Raising a lower bound for paired electrons, a few operators at a time: three Si–H σ bonds and one Si–Si σ bond of disilane

Disilane (H₆Si₂, SMILES [SiH3][SiH3], with its heavy atoms numbered from the left). Bond lengths in Å: Si1–Si2 2.31; Si1–H3, Si1–H4, Si1–H5 1.47. We keep 8 electrons in 8 delocalized RHF/6-31G* orbitals, named by their main parts, and freeze the other 26. Filled in the mean field: 1 = σ(Si1–H3) + σ(Si1–H4) + σ(Si1–H5) + σ(Si1–Si2), 2 = σ(Si1–H3) − σ(Si1–H4) + σ(Si1–H5), 3 = σ(Si1–H3) − σ(Si1–H5), 4 = σ(Si1–Si2). Empty: 5 = σ*(Si1–Si2), 6 = σ*(Si1–H3) − σ*(Si1–H4) + σ*(Si1–H5), 7 = σ*(Si1–H3) − σ*(Si1–H5), 8 = σ*(Si1–H3) + σ*(Si1–H4) + σ*(Si1–H5).

We keep only the states in which every orbital is empty or holds a pair (seniority zero), so that each orbital is a pseudospin. Let b_p remove the pair from orbital p, and n_p = b_p†b_p. Operators on different orbitals commute, b_p b_p = 0 and b_p b_p† = 1 − n_p. Then H = Σ ε_p n_p + Σ_(p<q) [V_pq n_p n_q + K_pq (b_p†b_q + b_q†b_p)], where ε is the energy of a pair, V the repulsion of two pairs and K the exchange integral. It is defined by these rounded values, in millihartree, and any others are zero.
ε1 = −5546, ε2 = −4906, ε3 = −4906, ε4 = −4722, ε5 = −3605, ε6 = −3953, ε7 = −3953, ε8 = −3899
V12 = 1248, V13 = 1248, V14 = 1190, V15 = 1149, V16 = 1355, V17 = 1355, V18 = 1380, V23 = 1166, V24 = 1095, V25 = 1019, V26 = 1366, V27 = 1250, V28 = 1402, V34 = 1095, V35 = 1019, V36 = 1251, V37 = 1367, V38 = 1401, V45 = 1286, V46 = 1195, V47 = 1196, V48 = 1105, V56 = 1096, V57 = 1096, V58 = 1007, V67 = 1282, V68 = 1299, V78 = 1298
K12 = 91, K13 = 91, K14 = 74, K15 = 33, K16 = 41, K17 = 41, K18 = 48, K23 = 52, K24 = 26, K25 = 9, K26 = 70, K27 = 29, K28 = 53, K34 = 27, K35 = 9, K36 = 29, K37 = 70, K38 = 53, K45 = 62, K46 = 20, K47 = 20, K48 = 21, K56 = 22, K57 = 22, K58 = 9, K67 = 26, K68 = 67, K78 = 67

E₀ is the lowest energy of this H for 4 pairs. Leaving out states can only raise the energy, so a lower bound for this H is not one for the whole active space. ⟨H⟩ is linear in the moments, the expectation values of normal-ordered products. As H is real, we can take the state to be real, so that a product and its adjoint have the same moment. Minimizing ⟨H⟩ over all values of the moments that meet a chosen set of necessary conditions is a semidefinite program, and gives a lower bound (the moment or sum-of-squares hierarchy, or bootstrap).

The conditions that we impose are:
- Products of occupations have the moments of some probability distribution over determinants with 4 pairs. Any other moment has the box bounds ±0.5.
- The square O†O has ⟨O†O⟩ ≥ 0 for every real combination O of the operators in a chosen basis, so that their moment matrix ⟨A†B⟩ is positive semidefinite. The basis can hold products of b, b† and n on up to two orbitals. The matrix has a block for each change in the number of pairs: b (with nb), b† (with nb†), b†b (with 1, n and nn), bb and b†b†. A moment enters the program when it first appears in H or in a condition, so a larger basis can bring new unknowns. So we test a candidate on the known part of its matrix, leaving out the operators whose products with it are new moments.

This H is small enough to diagonalize, so we do that first. To make a trial state, we take the main kets of the exact lowest state, and optimize and round their amplitudes. This trial state, which we don't normalize, gives an upper bound. Its kets list the orbitals that hold a pair.
ψ = 500|1 2 3 4⟩ − 32|1 2 3 5⟩ − 26|1 3 4 6⟩ − 26|1 2 4 7⟩ − 16|1 2 4 8⟩ − 16|1 3 4 8⟩ − 10|2 3 4 8⟩ − 9|2 3 4 6⟩ − 9|2 3 4 7⟩ − 8|2 3 4 5⟩ − 8|1 2 4 6⟩ − 8|1 3 4 7⟩ − 5|1 2 3 6⟩ − 5|1 2 3 7⟩ − 5|1 2 3 8⟩ − 2|1 2 4 5⟩ − 2|1 3 4 5⟩ + 2|1 3 5 6⟩ + 2|1 2 5 7⟩ + 2|1 4 6 7⟩ + |2 3 5 6⟩ + |2 3 5 7⟩ + |1 2 5 8⟩ + |1 3 5 8⟩ + |2 3 5 8⟩ + |1 4 6 8⟩ + |3 4 6 8⟩ + |1 4 7 8⟩ + |2 4 7 8⟩
Its energy is U ≈ −13057.261, and its correlation energy, counted from its first ket, is 19.3. The orbitals hold 2.00, 1.99, 1.99, 1.99, 0.01, 0.01, 0.01 and 0.01 electrons, each rounded separately. By the gap we mean U minus the lower bound, and by a gain or loss a rise or fall of the lower bound. We also use E₀ to judge our progress and decide when to stop.

We start with these operators in the basis:
Block b†: b1†, b2†, b3†, b4†, b5†, b6†, b7†, b8†
The bound is then −13230.4.

At each step we look for single operators or small groups that would rule out the current minimizer, and shortlist them, mainly by cheap estimates that use ψ. We try each candidate by solving again, and keep the one that raises the bound most per operator. Those that we show or work through are picked afterwards: the winner, and a sample that favours large gains and violations. Choices are made before rounding, and ties or very near ties are broken arbitrarily. Gains, losses and computed bounds follow from the rounded gaps, so a very small gain or loss shows as zero. Moments, matrix entries, weights and other diagnostics are each rounded from unrounded values, so they can disagree in the last digits, or show as zero when small. Numbers are computed in floating point unless they are called proved. Proved bounds are rounded outwards, and the windows between them come from the printed numbers, as do percentages. By the minimizer we mean the optimal moments, taken near their analytic centre if they aren't unique.

The dual solution is a certificate: it writes ⟨H⟩ as the bound plus nonnegative terms, such as weighted squares. A term's slack is its value in ψ, so the slacks add up to the gap and show where the bound, or ψ, falls short. In a tight certificate, an operator's square can therefore have a large weight only if the operator nearly annihilates ψ. A certificate's split into squares isn't unique, so squares that we quote in different places can come from different splits. In tables, O combines the new operators, and perhaps some already in the basis, so that its square has a negative average at the minimizer.

Step 1. The gap is 173.1. We try 28 candidates, and show 10.
Terms with most slack, taking at most one from each block: the square of b6† + b7† + 0.68 b8† + 0.68 b5† + … with weight 23 has 63; 94(0.5 + ⟨b7†b8⟩) has 47; 94(0.5 + ⟨b6†b8⟩) has 47.
The off-diagonal moments that lower the minimizer's energy most, relative to ψ, are ⟨b6†b8⟩ = −0.5 (0.00 in ψ; coefficient 134 in ⟨H⟩, counting every term with this moment), ⟨b7†b8⟩ = −0.5 (0.00 in ψ; coefficient 134 in ⟨H⟩), ⟨b5†b6⟩ = −0.5 (0.00 in ψ; coefficient 44 in ⟨H⟩) and ⟨b5†b7⟩ = −0.5 (0.00 in ψ; coefficient 44 in ⟨H⟩).
add | O | ⟨O†O⟩ | in ψ | gain
n6, b6†b8 | n6 + b6†b8 | −1.0 | 0.01 | 52.6
n7, b7†b8 | n7 + b7†b8 | −1.0 | 0.01 | 52.6
b8†b7, n8 | b8†b7 + n8 | −1.0 | 0.01 | 52.5
b5, b6, b7 | b5 + 0.9 b6 + 0.9 b7 | −2.3 | 0.02 | 40.7
b7, b8 | b7 + b8 | −1.0 | 0.01 | 52.5
n5b6† | n5b6† + 0.4 b5† | −0.24 | 0.16 | 8.6
n8b5† | n8b5† − 0.4 b8† | −0.24 | 0.16 | 7.1
n8b7† | n8b7† + 0.4 b8† | −0.24 | 0.16 | 45.1
n8b6† | n8b6† + 0.4 b8† | −0.24 | 0.16 | 45.1
n7b8† | n7b8† + 0.4 b7† | −0.24 | 0.16 | 44.1
We keep n8b7†.

Step 2. The gap is 128.0. We try 30 candidates, and show 8.
Terms with most slack: the square of b6† + 0.92 b7† + 0.82 b5† + 0.68 b2† + … with weight 26 has 62; 106(0.5 + ⟨b6†b8⟩) has 53.
(a) The minimizer has ⟨b6†b8⟩ = −0.5 (0.00 in ψ; coefficient 134 in ⟨H⟩), ⟨n6⟩ = 0 and ⟨n8⟩ = 0.01. For O = b6 + b8,
⟨O†O⟩ = ⟨n6⟩ + ⟨n8⟩ + 2⟨b6†b8⟩ = 0.00 + 0.01 − 1.00 = −0.99, against 0.01 in ψ.
Adding b6 and b8 would constrain ⟨b6†b8⟩, whose box-bound term has slack 53. They gain 53.5.
(b) The minimizer has ⟨n6n8⟩ = 0. For O = n6b8† + n8b6†,
⟨O†O⟩ = [⟨n6⟩ − ⟨n6n8⟩] + [⟨n8⟩ − ⟨n6n8⟩] + 2⟨b6†b8⟩ = 0.00 + 0.01 − 1.00 = −0.99, against 0.01 in ψ.
Adding n6b8† and n8b6† would bring in 11 new moments, and constrain ⟨b6†b8⟩, whose box-bound term has slack 53. They gain 53.6, and separately they gain 48.6 and 40.5.
(c) For O = n6b8† + 0.4 b6†,
⟨O†O⟩ = [⟨n6⟩ − ⟨n6n8⟩] + 0.16[1 − ⟨n6⟩] + 0.8⟨b6†b8⟩ = 0.00 + 0.16 − 0.40 = −0.24, against 0.16 in ψ.
Adding n6b8† would bring in 6 new moments, and constrain ⟨b6†b8⟩, whose box-bound term has slack 53. It gains 48.6.
Gains from other candidates: b8†b6 and n8 → 53.6; b5, b6 and b7 → 47.2; n5b7† → 8.8; n6b7† → 10.6; n8b6† → 40.5.
We keep n6b8†.

If a square averages to −v at the minimizer, forcing it up to zero should raise the bound by about kv²/2, where k is its stiffness. A new operator often gains more than that, since it allows other squares too. One extra solve gives the stiffness of every square: 1/k = gᵀ(∇²Φ)⁻¹g, where g is the gradient of that average with respect to the independent moments, and Φ = −μ Σ log det is the interior-point solver's barrier, summed over the blocks and scalar inequalities, at the central path's point with μ = gap/200. These estimates can be a poor guide, so we leave them out at steps where box bounds account for much of the gap, and out of a step's table, or its set of worked examples, if that has an estimate far above the gap.

Step 3. The gap is 79.4. We try 30 candidates, and show 10.
Off the diagonal, the energy is lowered most by ⟨b6†b7⟩ = −0.45 (0.00 in ψ; coefficient 52 in ⟨H⟩), ⟨b5†b6⟩ = −0.5 (0.00 in ψ; coefficient 44 in ⟨H⟩) and ⟨b5†b7⟩ = −0.5 (0.00 in ψ; coefficient 44 in ⟨H⟩).
The minimizer has ⟨b5†b7⟩ = −0.5 (0.00 in ψ; coefficient 44 in ⟨H⟩), ⟨n7⟩ = 0 and ⟨n5n7⟩ = 0. For O = n7b5† + 0.4 b7†,
⟨O†O⟩ = [⟨n7⟩ − ⟨n5n7⟩] + 0.16[1 − ⟨n7⟩] + 0.8⟨b5†b7⟩ = 0.00 + 0.16 − 0.40 = −0.24, against 0.16 in ψ.
Adding n7b5† would bring in 7 new moments, and give the enlarged matrix the lowest eigenvalue −0.24, whose eigenvector's square has stiffness 930, which suggests a gain of 27. It gains 13.7.
Other candidates:
add | O | ⟨O†O⟩ | in ψ | gain
n5, b5†b7 | n5 + b5†b7 | −1.0 | 0.01 | 13.0
b7†b5, n7 | b7†b5 + n7 | −1.0 | 0.01 | 13.0
b5, b6, b7 | b5 + b6 + b7 | −2.9 | 0.02 | 50.3
b5, b7 | b5 + b7 | −1.0 | 0.01 | 13.0
n5b6† | n5b6† + 0.4 b5† | −0.24 | 0.16 | 11.3
n5b7†, n7b5† | n5b7† + n7b5† | −1.0 | 0.01 | 14.6
n6b7† | n6b7† + 0.4 b6† | −0.19 | 0.16 | 11.4
n7b6† | n7b6† + 0.4 b7† | −0.20 | 0.16 | 11.6
n8b6† | n6b8† + n8b6† | −0.15 | 0.011 | 5.0
We keep b5, b6 and b7.

Step 4. The gap is 29.12. We try 30 candidates, and show 8.
Terms with most slack: the square of n6b8† + 0.76 n8b7† + 0.71 b2† + 0.51 b3† + … with weight 251 has 12; 12(0.5 + ⟨b5†b8⟩) has 6.
(a) The minimizer has ⟨b5†b8⟩ = −0.5 (0.00 in ψ; coefficient 18 in ⟨H⟩), ⟨n5⟩ = 0.00, ⟨n8⟩ = 0.01, ⟨n5n6⟩ = 0.00, ⟨n6n8⟩ = 0 and ⟨n6b5†b8⟩ = 0.00. For O = b6†b5 + b6†b8,
⟨O†O⟩ = [⟨n5⟩ − ⟨n5n6⟩] + [⟨n8⟩ − ⟨n6n8⟩] + 2[⟨b5†b8⟩ − ⟨n6b5†b8⟩] = 0.00 + 0.01 − 1.00 = −0.99, against 0.01 in ψ.
Adding b6†b5 and b6†b8 gains 5.71.
(b) The minimizer has ⟨n5n8⟩ = 0. For O = n5 + b5†b8,
⟨O†O⟩ = ⟨n5⟩ + [⟨n8⟩ − ⟨n5n8⟩] + 2⟨b5†b8⟩ = 0.00 + 0.01 − 1.00 = −0.99, against 0.01 in ψ.
Adding n5 and b5†b8 gains 5.74.
(c) For O = b5 + b8,
⟨O†O⟩ = ⟨n5⟩ + ⟨n8⟩ + 2⟨b5†b8⟩ = 0.00 + 0.01 − 1.00 = −0.99, against 0.01 in ψ.
Adding b8 gains 24.95.
Gains from other candidates: n7b5† → 1.48; n5b8† → 5.07; n5b8† and n8b5† → 5.75; n8b5† → 4.66; n8b6† → 8.39.
We keep b8. The new certificate has b8 in the square of b8 + 0.62 b7 + 0.62 b6 + 0.06 b5, with weight 98, and its cross terms with b8 supply 122 of the coefficient 134 of ⟨b6†b8⟩ in ⟨H⟩.

Step 5. The gap is 4.17. We try 31 candidates, and show 7.
Slack in each block or other part of the certificate, leaving out any that rounds to zero: determinants 1.31, b 1.70, b† 1.16.
Off the diagonal, the energy is lowered most by ⟨b2†b8⟩ = −0.042 (−0.032 in ψ; coefficient 106 in ⟨H⟩), ⟨b3†b8⟩ = −0.042 (−0.032 in ψ; coefficient 106 in ⟨H⟩), ⟨b7†b8⟩ = −0.005 (0.003 in ψ; coefficient 134 in ⟨H⟩) and ⟨b6†b8⟩ = −0.005 (0.003 in ψ; coefficient 134 in ⟨H⟩).
The minimizer has ⟨n5n8⟩ = 0.0056 (0.000 in ψ), ⟨b5†b8⟩ = 0.0056 (0.001 in ψ; coefficient 18 in ⟨H⟩), ⟨n5⟩ = 0.006 and ⟨n8⟩ = 0.006. For O = n5b8† − n8b5†,
⟨O†O⟩ = [⟨n5⟩ − ⟨n5n8⟩] + [⟨n8⟩ − ⟨n5n8⟩] − 2⟨b5†b8⟩ = 0.0004 + 0.0004 − 0.0112 = −0.0104, against 0.0045 in ψ.
Adding n5b8† and n8b5† would bring in 11 new moments, and give eigenvalue −0.0056 and stiffness 34000, so we expect 0.53. They gain 0.24, and separately they gain 0.00 and 0.00.
Other candidates:
add | lowest eigenvector of the enlarged matrix | eigenvalue −v | eigenvector's square in ψ | k | kv²/2 | gain
b8†b7, n8 | 0.9 b8†b7 + 0.5 n8 | −0.0028 | 0.0054 | 110000 | 0.43 | 0.20
b2 | 0.7 b6 + 0.6 b8 + 0.2 b7 + 0.07 b2 + … | −0.0055 | 0.0036 | 120000 | 1.8 | 0.87
b3 | 0.7 b7 + 0.6 b8 + 0.2 b6 + 0.07 b3 + … | −0.0055 | 0.0036 | 120000 | 1.8 | 0.87
n5b7 | 0.7 b7 − 0.5 n5b7 + 0.5 b5 | −0.0018 | 0.0035 | 130000 | 0.21 | 0.15
n3b1† | 0.8 n3b1† − 0.5 b3† + 0.4 b1† | −0.0020 | 0.00052 | 200000 | 0.40 | 0.39
b3†b8†, b7†b8† | b3†b8† + 0.06 b7†b8† | −0.0034 | 0.00031 | 75000 | 0.43 | 0.22
We keep b2. To see why b6 and b2 go together, note that b6|1 3 4 6⟩ = b2|1 2 3 4⟩. These kets have amplitudes −26 and 500 in ψ, so they cancel in b6 + 0.052 b2. Its square averages to 0.00068 in ψ, against 0.0034 for b6 alone. The new certificate has b2 in the square of b8 + 0.97 b6 + 0.6 b7 + 0.1 b2 + …, with weight 79, and its cross terms with b2 supply 16 of the coefficient 106 of ⟨b2†b8⟩ in ⟨H⟩.

Step 6. The gap is 3.30. We try 31 candidates, and show 9.
(a) The minimizer has ⟨b5†b7⟩ = −0.0040 (0.001 in ψ; coefficient 44 in ⟨H⟩), ⟨n5n7⟩ = 0.0033 (0.0000 in ψ), ⟨n5⟩ = 0.005 and ⟨n7⟩ = 0.0033. For O = b7 − 0.7 n5b7 + 0.6 b5,
⟨O†O⟩ = ⟨n7⟩ + 0.49⟨n5n7⟩ + 0.36⟨n5⟩ − 1.4⟨n5n7⟩ + 1.2⟨b5†b7⟩ = 0.0033 + 0.0016 + 0.0018 − 0.0046 − 0.0048 = −0.0027, against 0.0064 in ψ.
Adding n5b7 would bring in the new moments ⟨n5b2†b7⟩, ⟨n5b6†b7⟩ and ⟨n5b7†b8⟩, and give eigenvalue −0.0014 and stiffness 130000, so we expect 0.13. It gains 0.10.
(b) The minimizer has ⟨b7†b8⟩ = −0.0025 (0.003 in ψ; coefficient 134 in ⟨H⟩), ⟨n3⟩ = 0.99, ⟨n8⟩ = 0.005, ⟨b3†b7⟩ = −0.057 and ⟨b3†b8⟩ = −0.041. For O = b7 + 0.7 b8 + 0.1 b3,
⟨O†O⟩ = ⟨n7⟩ + 0.49⟨n8⟩ + 0.01⟨n3⟩ + 1.4⟨b7†b8⟩ + 0.2⟨b3†b7⟩ + 0.14⟨b3†b8⟩ = 0.0033 + 0.0025 + 0.0099 − 0.0035 − 0.0114 − 0.0057 = −0.0049, against 0.0034 in ψ.
Adding b3 would give eigenvalue −0.0052 and stiffness 130000, so we expect 1.8. It gains 0.83.
Gains from other candidates: b8†b3 and b8†b7 → 0.15; b4 → 0.36; n1b2† → 0.09; n1b2† and n2b1† → 0.36; n3b1† → 0.41; n2b3† and n3b2† → 0.48; b3†b8† and b7†b8† → 0.15.
We keep b3. Note that b7|1 2 4 7⟩ = b3|1 2 3 4⟩. These kets have amplitudes −26 and 500 in ψ, so they cancel in b7 + 0.052 b3. Its square averages to 0.00068 in ψ, against 0.0034 for b7 alone. The new certificate has b3 in the square of b8 + 0.96 b7 + 0.63 b6 + 0.1 b3 + …, with weight 81, and its cross terms with b3 supply 16 of the coefficient 106 of ⟨b3†b8⟩ in ⟨H⟩.

Step 7. The gap is 2.470. We try 30 candidates, and show 9.
Off the diagonal, the energy is lowered most by ⟨b1†b8⟩ = −0.031 (−0.020 in ψ; coefficient 96 in ⟨H⟩), ⟨b1†b6⟩ = −0.026 (−0.018 in ψ; coefficient 82 in ⟨H⟩), ⟨b1†b7⟩ = −0.026 (−0.018 in ψ; coefficient 82 in ⟨H⟩) and ⟨b2†b8⟩ = −0.036 (−0.032 in ψ; coefficient 106 in ⟨H⟩).
The minimizer has ⟨n1n6⟩ = 0.0012 (0.0031 in ψ) and ⟨b1†b8⟩ = −0.031 (−0.020 in ψ; coefficient 96 in ⟨H⟩). For A = b1†, B = n6b1† and C = b8†,
⟨A†A⟩ = 1 − ⟨n1⟩ = 0.0027
⟨A†B⟩ = ⟨n6⟩ − ⟨n1n6⟩ = 0.00273, ⟨B†B⟩ = ⟨n6⟩ − ⟨n1n6⟩ = 0.0027
⟨A†C⟩ = ⟨b1†b8⟩ = −0.031, ⟨B†C⟩ = ⟨n6b1†b8⟩ = 0.000, ⟨C†C⟩ = 1 − ⟨n8⟩ = 1.00
So O = A − 0.8B + 0.03C has ⟨O†O⟩ = −0.00090, against 0.00069 in ψ.
Adding n6b1† would bring in 6 new moments, and give eigenvalue −0.00053 and stiffness 830000, so we expect 0.12. It gains 0.123.
Other candidates:
add | eigenvector | −v | in ψ | k | kv²/2 | gain
b8†b3, b8†b7 | b8†b7 + 0.05 b8†b3 | −0.0020 | 0.00068 | 110000 | 0.22 | 0.253
b1 | 0.6 b6 + 0.6 b7 + 0.5 b8 + 0.05 b1 + … | −0.0026 | 0.0015 | 230000 | 0.78 | 0.452
b4 | 0.7 b5 + 0.5 b7 + 0.5 b6 + 0.06 b4 + … | −0.0036 | 0.0011 | 78000 | 0.51 | 0.310
n6b8 | 0.8 b8 − 0.5 n6b8 − 0.2 b5 + 0.08 b7 + … | −0.0018 | 0.00031 | 280 | <0.001 | 0.417
n8b7 | 0.8 b7 − 0.5 n8b7 + 0.2 b5 + 0.08 b8 + … | −0.0018 | 0.00077 | 380 | 0.001 | 0.353
n2b1† | 0.8 n2b1† − 0.5 b2† + 0.3 b1† | −0.0020 | 0.00048 | 200000 | 0.40 | 0.409
n4b3† | 0.9 n4b3† − 0.4 b4† + 0.1 b3† | −0.00084 | 0.0041 | 60000 | 0.021 | 0.036
b3†b8†, b7†b8† | b3†b8† + 0.05 b7†b8† | −0.0020 | 0.00027 | 140000 | 0.28 | 0.291
We keep b1. The new certificate has b1 in the square of b8 + 0.84 b6 + 0.83 b7 + 0.07 b1 + …, with weight 94.

Step 8. The gap is 2.018. We try 30 candidates, and show 9.
Terms with most slack: the square of b1† + 0.97 b4† + 0.46 b2† + 0.46 b3† + … with weight 515 has 0.41; 477⟨n2n3n4n8⟩ has 0.19.
(a) The minimizer has ⟨n7n8⟩ = 0.0028 (0.0000 in ψ). For A = b8†b7 and B = b8†b3,
⟨A†A⟩ = ⟨n7⟩ − ⟨n7n8⟩ = 0.0010
⟨A†B⟩ = ⟨b3†b7⟩ − ⟨n8b3†b7⟩ = −0.053, ⟨B†B⟩ = ⟨n3⟩ − ⟨n3n8⟩ = 1.00
So O = A + 0.05B has ⟨O†O⟩ = −0.0018, against 0.00068 in ψ.
Adding b8†b3 and b8†b7 would give eigenvalue −0.0018 and stiffness 160000, so we expect 0.26. They gain 0.306.
(b) The minimizer has ⟨n6n8⟩ = 0.00278 (0.0000 in ψ), ⟨n2⟩ = 1.00, ⟨n3⟩ = 1.00, ⟨n8⟩ = 0.0034, ⟨b2†b3⟩ = 0.00, ⟨b2†b8⟩ = −0.036, ⟨b3†b8⟩ = −0.036, ⟨n6b2†b8⟩ = 0.000 and ⟨n6b3†b8⟩ = 0.000. For O = b8 − 0.7 n6b8 + 0.04 b2 + 0.04 b3,
⟨O†O⟩ = ⟨n8⟩ + 0.49⟨n6n8⟩ + 0.0016⟨n2⟩ + 0.0016⟨n3⟩ − 1.4⟨n6n8⟩ + 0.08⟨b2†b8⟩ + 0.08⟨b3†b8⟩ − 0.056⟨n6b2†b8⟩ − 0.056⟨n6b3†b8⟩ + 0.0032⟨b2†b3⟩ = 0.00796 (diagonal) − 0.00965 (cross terms) = −0.00169, against 0.00064 in ψ.
Adding n6b8 would give eigenvalue −0.0017 and stiffness 1600, so we expect 0.002. It gains 0.545.
Gains from other candidates: b4 → 0.299; n7b8 → 0.253; n8b7 → 0.524; n4b1† → 0.126; n2b3† and n3b2† → 0.392; n8b6† → 0.421; b3†b8† and b7†b8† → 0.320.
We keep n6b8.

Step 9. The gap is 1.473. We try 30 candidates, and show 9.
Slack by part: determinants 0.84, b 0.21, b† 0.42.
Terms with most slack: the square of b4† + 0.56 b1† + 0.37 b2† + 0.25 b3† + … with weight 708 has 0.31; 88⟨n1n2n4n7⟩ has 0.23.
(a) The minimizer has ⟨b5†b7⟩ = −0.00052 (0.0012 in ψ; coefficient 44 in ⟨H⟩), ⟨b4†b7⟩ = −0.0182 (−0.010 in ψ; coefficient 40 in ⟨H⟩), ⟨n3⟩ = 1.00, ⟨n4⟩ = 0.99, ⟨n5⟩ = 0.0055, ⟨n7⟩ = 0.0041, ⟨b3†b4⟩ = 0.00, ⟨b3†b5⟩ = −0.003, ⟨b3†b7⟩ = −0.055 and ⟨b4†b5⟩ = −0.0666. For O = b7 + 0.9 b5 + 0.08 b4 + 0.06 b3,
⟨O†O⟩ = ⟨n7⟩ + 0.81⟨n5⟩ + 0.0064⟨n4⟩ + 0.0036⟨n3⟩ + 1.8⟨b5†b7⟩ + 0.16⟨b4†b7⟩ + 0.12⟨b3†b7⟩ + 0.144⟨b4†b5⟩ + 0.108⟨b3†b5⟩ + 0.0096⟨b3†b4⟩ = 0.01849 (diagonal) − 0.02036 (cross terms) = −0.00187, against 0.0016 in ψ.
Adding b4 would give eigenvalue −0.0030 and stiffness 98000, so we expect 0.44. It gains 0.393.
(b) The minimizer has ⟨n7n8⟩ = 0.0029 (0.0000 in ψ). For A = b8†b7 and B = b8†b3,
⟨A†A⟩ = ⟨n7⟩ − ⟨n7n8⟩ = 0.0013
⟨A†B⟩ = ⟨b3†b7⟩ − ⟨n8b3†b7⟩ = −0.055, ⟨B†B⟩ = ⟨n3⟩ − ⟨n3n8⟩ = 1.00
So O = A + 0.06B has ⟨O†O⟩ = −0.0017, against 0.00074 in ψ.
Adding b8†b3 and b8†b7 would give eigenvalue −0.0018 and stiffness 120000, so we expect 0.19. They gain 0.178.
(c) The minimizer has ⟨n7n8⟩ = 0.0029 (0.0000 in ψ), ⟨n8⟩ = 0.0029 and ⟨b7†b8⟩ = 0.0027. For O = n8b7† − 0.8 n7b8†,
⟨O†O⟩ = [⟨n8⟩ − ⟨n7n8⟩] + 0.64[⟨n7⟩ − ⟨n7n8⟩] − 1.6⟨b7†b8⟩ = 0.0000 + 0.0008 − 0.0043 = −0.0035, against 0.00050 in ψ.
Adding n7b8† would bring in 6 new moments, and give eigenvalue −0.0023 and stiffness 180000, so we expect 0.48. It gains 0.433.
Gains from other candidates: n1b8 → 0.002; n1b3† → 0.003; n4b1† → 0.064; n3b2† → 0.008; n8b3† → 0.175; b3†b8† and b7†b8† → 0.175.
We keep n7b8†.

Step 10. The gap is 1.040. We try 30 candidates, and show 10.
Terms with most slack: the square of b4† + 0.35 b1† + 0.18 b2† + 0.12 b3† + … with weight 829 has 0.27; the square of b8 + 0.85 b7 + 0.82 b6 − 0.54 n6b8 + … with weight 186 has 0.22; 22⟨n1n2n3n5⟩ has 0.09.
(a) The minimizer has ⟨b5†b7⟩ = −0.00028 (0.0012 in ψ; coefficient 44 in ⟨H⟩), ⟨b4†b7⟩ = −0.0186 (−0.010 in ψ; coefficient 40 in ⟨H⟩), ⟨n3⟩ = 1.00, ⟨n4⟩ = 0.99, ⟨n5⟩ = 0.0055, ⟨n7⟩ = 0.0036, ⟨b3†b4⟩ = 0.00, ⟨b3†b5⟩ = −0.004, ⟨b3†b7⟩ = −0.053 and ⟨b4†b5⟩ = −0.066. For O = b7 + 0.8 b5 + 0.07 b4 + 0.06 b3,
⟨O†O⟩ = ⟨n7⟩ + 0.64⟨n5⟩ + 0.0049⟨n4⟩ + 0.0036⟨n3⟩ + 1.6⟨b5†b7⟩ + 0.14⟨b4†b7⟩ + 0.12⟨b3†b7⟩ + 0.112⟨b4†b5⟩ + 0.096⟨b3†b5⟩ + 0.0084⟨b3†b4⟩ = 0.01557 (diagonal) − 0.01719 (cross terms) = −0.00162, against 0.0014 in ψ.
Adding b4 would give eigenvalue −0.0029 and stiffness 110000, so we expect 0.46. It gains 0.438.
(b) The minimizer has ⟨b1†b4⟩ = 0.0024 (0.0016 in ψ; coefficient 148 in ⟨H⟩), ⟨n4⟩ = 0.9945 and ⟨n1n4⟩ = 0.9945. For O = n4b1† − 0.4 b4†,
⟨O†O⟩ = [⟨n4⟩ − ⟨n1n4⟩] + 0.16[1 − ⟨n4⟩] − 0.8⟨b1†b4⟩ = 0.00000 + 0.00088 − 0.00192 = −0.00104, against 0.00075 in ψ.
Adding n4b1† would bring in 9 new moments, and give eigenvalue −0.0012 and stiffness 130000, so we expect 0.094. It gains 0.058.
Gains from other candidates: n2 and b2†b6 → 0.001; n2b6 → 0.001; n7b8 → 0.021; n8b7 → 0.021; n3b1† → 0.003; n6b1† → 0.004; n7b5† → 0.000; b1†b7† and b7†b8† → 0.007.
We keep b4. Note that b5|1 2 3 5⟩ = b4|1 2 3 4⟩. These kets have amplitudes −32 and 500 in ψ, so they cancel in b5 + 0.064 b4. Its square averages to 0.00029 in ψ, against 0.0044 for b5 alone. The new certificate has b4 in the square of b5 + 0.34 b8 + 0.32 b7 + 0.08 b4 + …, with weight 582, and its cross terms with b4 supply 90 of the coefficient 124 of ⟨b4†b5⟩ in ⟨H⟩.

Step 11. The gap is 0.602. We try 31 candidates, and show 7.
Slack by part: determinants 0.33, b 0.10, b† 0.17.
add | eigenvector | −v | in ψ | k | kv²/2 | gain
b6†b7, b6†b8 | 0.7 b6†b7 − 0.7 b6†b8 | −0.00035 | 0.00040 | 360000 | 0.022 | 0.014
n6b7 | 0.7 b8 − 0.5 b7 + 0.5 n6b7 − 0.2 b6 + … | −0.00028 | 0.00012 | 1300000 | 0.051 | 0.070
n1b3†, n3b1† | 0.8 n3b1† − 0.4 n1b3† + 0.4 b1† − 0.2 b3† | −0.0018 | 0.00057 | 17000 | 0.028 | 0.004
n3b1† | 0.8 n3b1† − 0.5 b3† + 0.3 b1† | −0.0012 | 0.00056 | 30000 | 0.022 | 0.003
n4b1† | 0.9 n4b1† − 0.4 b4† + 0.3 b1† | −0.0010 | 0.0010 | 120000 | 0.060 | 0.046
n7b1† | 0.8 b1† − 0.6 n7b1† + … | −0.00026 | 0.00035 | 330000 | 0.011 | 0.008
n7b2† | n7b2† + 0.05 b2† + 0.04 n8b7† + … | −0.00015 | 0.000028 | 27000 | <0.001 | 0.001
We keep n6b7. The new certificate has n6b7 in the square of b8 − n6b8 − 0.54 b6 + 0.43 n6b7 + …, with weight 440.

Step 12. The gap is 0.532. We try 31 candidates, and show 10.
Terms with most slack: 23⟨n1n2n3n5⟩ has 0.09; the square of n8b7† − 0.85 n7b8† + 0.49 b1† + 0.16 b2† + … with weight 122 has 0.07; 219⟨n2n3n4n5⟩ has 0.06.
add | eigenvector | −v | in ψ | k | kv²/2 | gain
b1†b7, n1n6 | 0.7 b1†b7 − 0.7 n1n6 | −0.013 | 0.0016 | 290 | 0.025 | 0.011
n6b1 | 0.7 n6b1 − 0.5 n6b7 − 0.5 b7 + 0.06 b8 + … | −0.018 | 0.0020 | 150 | 0.024 | 0.013
n6b2 | 0.7 n6b2 + 0.6 n6b7 + 0.3 b7 − 0.2 b8 + … | −0.0013 | 0.00032 | 850 | 0.001 | 0.001
n7b8 | 0.7 b8 − 0.5 n7b8 + 0.4 b6 + 0.05 b2 + … | −0.00033 | 0.000030 | 9.1 | <0.001 | 0.086
n8b7 | 0.9 b7 − 0.5 n8b7 + 0.05 b3 − 0.03 b8 + … | −0.00027 | 0.000021 | 82000 | 0.003 | 0.084
n4b1† | 0.9 n4b1† − 0.4 b4† + 0.3 b1† | −0.00095 | 0.0010 | 100000 | 0.045 | 0.028
n6b3† | 0.7 n6b3† + 0.7 b3† + 0.05 n6b8† + 0.04 b7† + … | −0.00060 | 0.00013 | 76000 | 0.014 | 0.032
n6b7† | 0.7 n6b7† − 0.6 b1† + 0.4 b3† + 0.06 b2† + … | −0.016 | 0.0015 | 210 | 0.027 | 0.015
b1b6, b6b7 | 0.7 b6b7 − 0.7 b1b6 | −0.013 | 0.0014 | 300 | 0.025 | 0.012
b3b6, b6b7 | 0.8 b6b7 + 0.7 b3b6 | −0.0085 | 0.0011 | 390 | 0.014 | 0.013
We keep n7b8. The new certificate has n7b8 in the square of b7 + 0.69 n7b8 − 0.6 b8 − 0.14 n6b7 + …, with weight 625.

Step 13. The gap is 0.446. We try 31 candidates, and show 11.
(a) The minimizer has ⟨n6b3†b7⟩ = −0.006 (0.000 in ψ; coefficient 0 in ⟨H⟩). For A = n6b3†, B = b3†, C = b6† and D = b7†,
⟨A†A⟩ = ⟨n6⟩ − ⟨n3n6⟩ = 0.00015
⟨A†B⟩ = ⟨n6⟩ − ⟨n3n6⟩ = 0.00015, ⟨B†B⟩ = 1 − ⟨n3⟩ = 0.0040
⟨A†C⟩ = ⟨b3†b6⟩ = −0.0173, ⟨B†C⟩ = ⟨b3†b6⟩ = −0.017, ⟨C†C⟩ = 1 − ⟨n6⟩ = 1.00
⟨A†D⟩ = ⟨n6b3†b7⟩ = −0.0059, ⟨B†D⟩ = ⟨b3†b7⟩ = −0.052, ⟨C†D⟩ = ⟨b6†b7⟩ = 0.00, ⟨D†D⟩ = 1 − ⟨n7⟩ = 1.00
So O = A + 0.3B + 0.02C + 0.02D has ⟨O†O⟩ = −0.00036, against 0.00014 in ψ.
Adding n6b3† would bring in 6 new moments, and give eigenvalue −0.00056 and stiffness 140000, so we expect 0.022. It gains 0.032.
(b) The minimizer has ⟨n6b1†b7⟩ = 0.010 (0.000 in ψ; coefficient 0 in ⟨H⟩), ⟨n7⟩ = 0.003, ⟨n1n6⟩ = 0.002 and ⟨n1n7⟩ = 0.003. For O = b1†b7 − 0.9 n1n6,
⟨O†O⟩ = [⟨n7⟩ − ⟨n1n7⟩] + 0.81⟨n1n6⟩ − 1.8⟨n6b1†b7⟩ = 0.0000 + 0.0016 − 0.0180 = −0.0164, against 0.0028 in ψ.
Adding b1†b7 and n1n6 would give eigenvalue −0.0090 and stiffness 400, so we expect 0.016. They gain 0.007.
Gains from other candidates: n2b7 → 0.023; n5b7 → 0.001; n6b1 → 0.008; n4b1† → 0.028; n7b1† → 0.001; n7b2† → 0.004; n8b3† → 0.001; n6b7† → 0.010; b1b6 and b6b7 → 0.008.
We keep n6b3†. Note that n6b3†|1 2 4 6⟩ = b6†|1 2 3 4⟩. These kets have amplitudes −8 and 500 in ψ, so they cancel in n6b3† + 0.016 b6†. Its square averages to 0.000018 in ψ, against 0.00027 for n6b3† alone. The new certificate has n6b3† in the square of b3† + 0.87 n6b3† + 0.06 n6b8† + 0.03 b6† + …, with weight 45.

Step 14. The gap is 0.414. We try 31 candidates, and show 8.
Slack by part: determinants 0.287, b 0.080, b† 0.047.
(a) The minimizer has ⟨n1n8⟩ = 0.00264 (0.0021 in ψ), ⟨n1⟩ = 1.00, ⟨n8⟩ = 0.00266 and ⟨b1†b8⟩ = −0.022. For O = b8 − 0.9 n1b8 + 0.02 b1,
⟨O†O⟩ = ⟨n8⟩ + 0.81⟨n1n8⟩ + 0.0004⟨n1⟩ − 1.8⟨n1n8⟩ + 0.04⟨b1†b8⟩ = 0.00266 + 0.00214 + 0.00040 − 0.00475 − 0.00088 = −0.00043, against 0.000025 in ψ.
Adding n1b8 would bring in 7 new moments, and give eigenvalue −0.00024 and stiffness 390000, so we expect 0.011. It gains 0.006.
(b) The minimizer has ⟨b1†b4⟩ = 0.0020 (0.0016 in ψ; coefficient 148 in ⟨H⟩), ⟨n4⟩ = 0.9952 and ⟨n1n4⟩ = 0.9952. For O = n4b1† − 0.4 b4†,
⟨O†O⟩ = [⟨n4⟩ − ⟨n1n4⟩] + 0.16[1 − ⟨n4⟩] − 0.8⟨b1†b4⟩ = 0.00000 + 0.00077 − 0.00160 = −0.00083, against 0.00075 in ψ.
Adding n4b1† would bring in 10 new moments, and give eigenvalue −0.00095 and stiffness 120000, so we expect 0.054. It gains 0.028.
(c) The minimizer has ⟨n2n7⟩ = 0.00345 (0.00311 in ψ), ⟨n2⟩ = 1.00, ⟨n7⟩ = 0.00346 and ⟨b2†b7⟩ = −0.0168. For O = b7 − n2b7 + 0.02 b2,
⟨O†O⟩ = ⟨n7⟩ + ⟨n2n7⟩ + 0.0004⟨n2⟩ − 2⟨n2n7⟩ + 0.04⟨b2†b7⟩ = 0.00346 + 0.00345 + 0.00040 − 0.00690 − 0.00067 = −0.00026, against 0.000034 in ψ.
Adding n2b7 would bring in 7 new moments, and give eigenvalue −0.00014 and stiffness 2500000, so we expect 0.025. It gains 0.028.
Gains from other candidates: n2 and b2†b7 → 0.011; n6b4 → 0.004; n6b4† → 0.003; n6b7† → 0.006; b1†b6† and b3†b6† → 0.002.
We keep n4b1†.

Step 15. The gap is 0.386. We try 29 candidates, and show 10.
add | eigenvector | −v | in ψ | k | kv²/2 | gain
b5†b1, n4n5 | n4n5 + 0.03 b5†b1 | −0.00072 | 0.00015 | 540000 | 0.14 | 0.086
n2b6 | 0.8 b6 − 0.6 n2b6 + 0.04 b2 − 0.04 n6b7 + … | −0.00055 | 0.000030 | 80000 | 0.012 | 0.003
n4b1 | 0.5 b1 − 0.5 n4b1 + 0.5 b8 + 0.4 b6 + … | −0.018 | 0.0011 | 990 | 0.16 | 0.031
n4b5 | 0.9 n4b5 + 0.4 b5 + 0.03 b1 + 0.03 b4 | −0.0010 | 0.00019 | 300000 | 0.15 | 0.086
n5b1† | 0.8 n4b1† + 0.6 n5b1† − 0.3 b1† + 0.03 b5† | −0.00044 | 0.00034 | 750000 | 0.073 | 0.086
n7b2† | n7b2† + 0.09 b2† + 0.03 n7b8† + … | −0.00031 | 0.000048 | 360000 | 0.017 | 0.011
n4b5† | 0.7 b1† + 0.5 n4b5† − 0.5 b5† − 0.05 b4† + … | −0.0049 | 0.00055 | 7300 | 0.088 | 0.025
n4b7† | 0.7 b1† + 0.5 b7† − 0.5 n4b7† − 0.09 b4† + … | −0.0085 | 0.0013 | 210 | 0.008 | 0.006
n4b8† | 0.7 b1† + 0.5 b8† − 0.5 n4b8† − 0.1 n7b8† + … | −0.011 | 0.0013 | 280 | 0.017 | 0.011
n6b5† | 0.7 n6b5† − 0.5 b3† − 0.5 n6b3† − 0.03 b7† + … | −0.0060 | 0.0014 | 38 | 0.001 | 0.001
We keep n4b5. Note that n4b5|2 3 4 5⟩ = b1|1 2 3 4⟩. These kets have amplitudes −8 and 500 in ψ, so they cancel in n4b5 + 0.016 b1. Its square averages to 0.000035 in ψ, against 0.00028 for n4b5 alone. The new certificate has n4b5 in the square of n4b5 − 0.17 b5 + 0.016 b1 + …, with weight 263.

Step 16. The gap is 0.300. We try 31 candidates, and show 9.
add | eigenvector | −v | in ψ | k | kv²/2 | gain
1, b2†b6 | b2†b6 + 0.05 | −0.00090 | 0.000018 | 21000 | 0.009 | 0.002
n2, b2†b7 | b2†b7 + 0.017 n2 | −0.00027 | 0.000019 | 500000 | 0.018 | 0.009
n2b7 | 0.7 b7 − 0.7 n2b7 − 0.07 n6b7 + … | −0.00014 | 0.000011 | 2400000 | 0.024 | 0.027
n4b2 | 0.8 b5 + 0.4 b2 − 0.4 n4b2 + 0.05 b4 + … | −0.0020 | 0.00079 | 1500 | 0.003 | 0.003
n6b4 | 0.7 n6b4 + 0.5 n6b7 + 0.5 b7 − 0.04 b6 + … | −0.0095 | 0.0016 | 91 | 0.004 | 0.003
n7b2† | n7b2† + 0.09 b2† + 0.03 n7b8† + … | −0.00030 | 0.000046 | 340000 | 0.015 | 0.010
n4b8† | 0.7 b1† + 0.5 b8† − 0.5 n4b8† − 0.2 n7b8† + … | −0.0048 | 0.0012 | 400 | 0.005 | 0.002
n6b7† | 0.7 b4† + 0.6 n6b7† − 0.4 b1† + 0.1 n6b3† + … | −0.0072 | 0.0013 | 200 | 0.005 | 0.005
b2†b4†, b4†b5† | 0.7 b4†b5† + 0.7 b2†b4† | −0.0036 | 0.00011 | 680 | 0.004 | 0.002
We keep n2b7.

With 18 operators added, the bound is −13057.534 and the gap is 0.273. We stop here to keep the program small.

Gains from completing one block: b†b → 0.214; b → 0.211; b† → 0.212; bb → 0.009; b†b† → 0.011.
Putting every allowed operator into the basis would leave a gap of 0.059.

To see which of the first 15 choices still matter, we take each out of the final basis in turn:
operators | gain when added | loss if removed now
n8b7† | 45.1 | 0.000
n6b8† | 48.6 | 0.329
b5, b6, b7 | 50.3 | 70.3
b8 | 24.95 | 19.55
b2 | 0.87 | 1.717
b3 | 0.83 | 1.809
b1 | 0.452 | 0.910
n6b8 | 0.545 | 0.619
n7b8† | 0.433 | 0.166
b4 | 0.438 | 0.524
n6b7 | 0.070 | 0.169
n7b8 | 0.086 | 0.110
n6b3† | 0.032 | 0.034
n4b1† | 0.028 | 0.113
n4b5 | 0.086 | 0.085

The sum-of-squares certificate for the conditions that we chose, rounded to rational numbers and verified in exact arithmetic, proves E₀ ≥ −13057.535. These are some of its main squares:
weight | operator | slack
1100 | b8 − 0.43 n6b8 − 0.29 n7b8 + 0.21 n6b7 + … | 0.020
1073 | b7 + 0.44 n7b8 − 0.22 n6b7 − 0.11 n2b7 + … | 0.013
957 | b6 + 0.64 n6b8 − 0.09 n6b7 + 0.05 b2 + … | 0.014
717 | b1† + 0.19 b4† + 0.12 b2† + 0.12 b3† + … | 0.021
501 | b5 + 0.07 b4 − 0.04 n4b5 + … | 0.012
377 | b4† − 0.18 n4b1† + 0.06 b5† + … | 0.006

With the trial state, we have proved −13057.535 ≤ E₀ ≤ −13057.260, a window of 0.275, or 1.4% of ψ's correlation energy. Our earlier diagonalization gave E₀ ≈ −13057.320, so the lower bound is off by 0.215 and the upper by 0.060.